Weighted Anderson clusters for the spin-1 Heisenberg chain of linked tetrahedra

Each cell n ∈ ℤ has spins aₙ, bₙ, cₙ and dₙ of length 1 (ħ = 1), and

H = Σₙ [aₙ·bₙ + aₙ·cₙ + aₙ·dₙ + bₙ·cₙ + bₙ·dₙ + cₙ·dₙ + dₙ·aₙ₊₁].

Bound the ground-state energy per cell, e, by sharing each coupling among its copies in a finite cluster, equally and then optimally.

Gaps come from the printed, rounded bounds. A tiny safety margin can put a bound just below a level that is a round number.

If the translates of K add up to H, then e is at least K's lowest level. All bounds are verified and rounded outwards. On the consecutive sites a₁, b₁, c₁, d₁, a₂, b₂ (written a₁…b₂), equal shares give

K = (1/2) (a₁·b₁ + a₂·b₂) + a₁·c₁ + a₁·d₁ + b₁·c₁ + b₁·d₁ + c₁·d₁ + d₁·a₂.

The lowest sectors of K begin at −6.2924 for total spin 0 (15 multiplets), −5.997 for 1 (36), −5.214 for 2 (40) and −4.081 for 3 (29). So e ≥ −6.293.

The lowest multiplet has ⟨a₁·b₁⟩ = 1.00 and ⟨a₂·b₂⟩ = −1.66. To first order, moving part of a positive coupling to a copy with a higher mean raises the level. Optimizing and rounding gives

K = a₁·b₁ + a₁·c₁ + a₁·d₁ + b₁·c₁ + b₁·d₁ + c₁·d₁ + d₁·a₂.

The lowest sectors of K begin at −5.00000 for total spin 0, −5.00000 for 1, −5.00000 for 2 and −4 for 3. So e ≥ −5.00001. These shares leave b₂ out altogether.

Matrix-product states of bond dimension χ give e ≤ −4.592 (χ = 2), −4.686 (χ = 4), −4.758 (χ = 8), −4.788 (χ = 16) and −4.802 (χ = 32 to 48). For 8 of the 13 clusters tried, picked by their results, the table has the lower bound with equal shares, that level's total spin, and the bound with optimized shares. A gap is the distance to −4.802 as a fraction of |e| ≈ 4.802.

cluster | spins | states | equal shares | total spin | gap | optimized | gap | time
a₁…a₂ | 5 | 243 | −5 | degenerate | 4.1% | −5 | 4.1% | 0.02 s
d₁…a₃ | 6 | 729 | −5 | 0 | 4.1% | −5 | 4.1% | 0.02 s
a₁…c₂ | 7 | 2187 | −5.293 | degenerate | 10% | −5.00001 | 4.1% | 0.1 s
b₁…d₂ | 7 | 2187 | −5.293 | degenerate | 10% | −5.00001 | 4.1% | 0.1 s
c₁…a₃ | 7 | 2187 | −6.086 | 1 | 27% | −5.00001 | 4.1% | 0.1 s
d₁…b₃ | 7 | 2187 | −6.086 | 1 | 27% | −5.00001 | 4.1% | 0.1 s
a₁…d₂ | 8 | 6561 | −5.00001 | degenerate | 4.1% | −5.00001 | 4.1% | 0.4 s
a₁…a₃ | 9 | 19683 | −4.916 | degenerate | 2.4% | −4.874 | 1.5% | 2 s

So −4.874 ≤ e ≤ −4.802. The lower bound comes from the row a₁…a₃, whose shares are listed below.

On a₁…a₃, the rounded shares below, listed from left to right, prove e ≥ −4.874. At the optimum, some state of the lowest level gives all copies of a term one mean. The means are uncertified.

term | copies' means at equal shares (averaged over several lowest states) | new shares | common mean at the optimum | trial state
aₙ·bₙ | −0.36, 0.00 | 0.37, 0.63 | 0.0004 | 0.00002
aₙ·cₙ | −1.45, 0.00 | 0.37, 0.63 | −0.0004 | −0.00002
aₙ·dₙ | −0.15, −1.32 | 0.33, 0.67 | −1.437 | −1.401
bₙ·cₙ | −0.18, −2.00 | 0.44, 0.56 | −2.000 | −2.000
bₙ·dₙ | −1.16, 0.00 | 0.39, 0.61 | −0.0003 | −0.00002
cₙ·dₙ | −0.29, 0.00 | 0.39, 0.61 | 0.0003 | 0.00002
dₙ·aₙ₊₁ | −1.32, −1.59 | 0.67, 0.33 | −1.437 | −1.402

With coupling J on dₙ·aₙ₊₁, the cluster a₁…b₂ has these rounded best shares. The upper bounds use χ ≤ 16.

J | equal-share bound | shares of aₙ·bₙ | e ≥ | e ≤
0.25 | −5.559 | 1, 0 | −4.088 | −4.044
0.5 | −5.730 | 1, 0 | −4.323 | −4.183
1.5 | −7 | 1, 0 | −6 | −5.523
2 | −7.781 | 0.9, 0.1 | −6.907 | −6.335